Relaxation rate of a birth–death process with cooperatively repressed production

A count n = 0, 1, 2, … rises by one at rate b(n) = n + 10/(n² + 1) (division + cooperatively repressed production) and falls by one at rate d(n) = 2n (decay). Bound the generator's gap Δ, with no cut-off on n.

Bounds are rounded outwards (lower ones down, upper ones up), and the constant B in Hardy's inequality is rounded up. Percentages come from the printed bounds.

For any observable f, the differences f(n+1) − f(n) decay under a tridiagonal matrix whose row n is −d(n), a(n) = b(n) + d(n+1), −b(n+1). Constants drop out, so its lowest level is Δ. A positive trial vector with successive ratios v(n) gives Chen's Barta-type bound Δ ≥ inf κ(n), κ = a(n) − d(n)/v(n−1) − b(n+1)v(n).
With v = 1, κ = (n⁴ + 2n³ + 3n² + 22n + 12)/[(n² + 1)(n² + 2n + 2)], and runs 6, 4, 2, 24/17, 1.20, 1.11, …. Its infimum is the limit n → ∞, so Δ ≥ 1.
With v = 5/4, κ = (3n⁵ + 21n⁴ + 39n³ + n² + 436n + 180)/[20(n² + 1)(n² + 2n + 2)], and runs 4.5, 3.4, 1.8, 1.465, 1.457, 1.547, 1.670, …. Its least value is at n = 4, so Δ ≥ 1.45.

From π(n+1)/π(n) = b(n)/d(n+1), the equilibrium π runs 0.043, 0.217, 0.325, 0.217, 0.108, 0.050, 0.022, 0.010, 0.0045, 0.0020, …, with median 2. Hardy's inequality gives Δ ≥ 1/(4B), where B is the largest product of a tail's probability and the resistance Σ1/(πb) between it and the median. From the unrounded π, the largest on each side are 0.2599 × 0.7694 for n ≤ 1 and 0.1985 × 1.924 for n ≥ 4. So Δ ≥ 1/(4 × 0.382) ≥ 0.654.

To force κ ≥ x, take p(n) = b(n+1)v(n) from the pivots p(n) = a(n) − x − b(n)d(n)/p(n−1). Long values of b, d and a are shown to five digits, but used unrounded:
n | b | d | a | p at x = 1.85, rounded down | at 1.86, up
0 | 10 | 0 | 12 | 10.15 | 10.14
1 | 6 | 2 | 10 | 6.967 | 6.957
2 | 4 | 4 | 10 | 5.853 | 5.841
3 | 4 | 6 | 12 | 6.049 | 6.032
4 | 78/17 | 8 | 248/17 | 6.67 | 6.644
5 | 70/13 | 10 | 226/13 | 7.461 | 7.421
6 | 232/37 | 12 | 750/37 | 8.335 | 8.272
7 | 7.2 | 14 | 23.2 | 9.256 | 9.155
8 | 106/13 | 16 | 340/13 | 10.2 | 10.05
9 | 374/41 | 18 | 1194/41 | 11.17 | 10.93
10 | 1020/101 | 20 | 3242/101 | 12.16 | 11.76
11 | 676/61 | 22 | 2140/61 | 13.18 | 12.5
12 | 350/29 | 24 | 1104/29 | 14.24 | 13.04
13 | 222/17 | 26 | 698/17 | 15.36 | 13.17
14 | 2768/197 | 28 | 8678/197 | 16.58 | 12.32
15 | 1700/113 | 30 | 5316/113 | 17.97 | 8.551
16 | 4122/257 | 32 | 50.039 | 19.62 | −11.84
17 | 494/29 | 34 | 1538/29 | 21.66 | –
18 | 1172/65 | 36 | 3642/65 | – | –
As p(17) ≥ (6/5)b(18), continue with v = 6/5. Then κ(18 + j) − 1.85 ≥ (8j⁵ + 673j⁴ + 22434j³ + 369391j² + 2994022j + 9512850)/[60(j² + 38j + 362)(j² + 36j + 325)] ≥ 0, so Δ ≥ 1.85. The pivot −11.84 shows that a finite block has a level at or below 1.86, so Δ ≤ 1.86.

The same two tests, with x optimized:
pivots kept | tail v | Δ ≥ | Δ ≤ | width over the best upper bound | seconds
4 | 11/9 | 1.46 | 3.76 | 124% | 0.1
8 | 6/5 | 1.800 | 2.17 | 20% | 0.1
12 | 11/10 | 1.8499 | 1.909 | 3.2% | 0.08
16 | 11/10 | 1.85169 | 1.8610 | 0.50% | 0.1
20 | 21/20 | 1.85256 | 1.8537 | 0.062% | 0.1
24 | 21/20 | 1.85257 | 1.85270 | 0.0070% | 0.1
28 | 21/20 | 1.85257 | 1.85259 | 0.0011% | 0.1

So 1.85257 ≤ Δ ≤ 1.85259, a width of 0.0011% of the upper bound. Hardy reaches 35% of that bound, and v = 5/4 reaches 78%. The test function n has ⟨b⟩/Var n ≈ 4.95/2.27, about 1.18 times that bound (uncertified).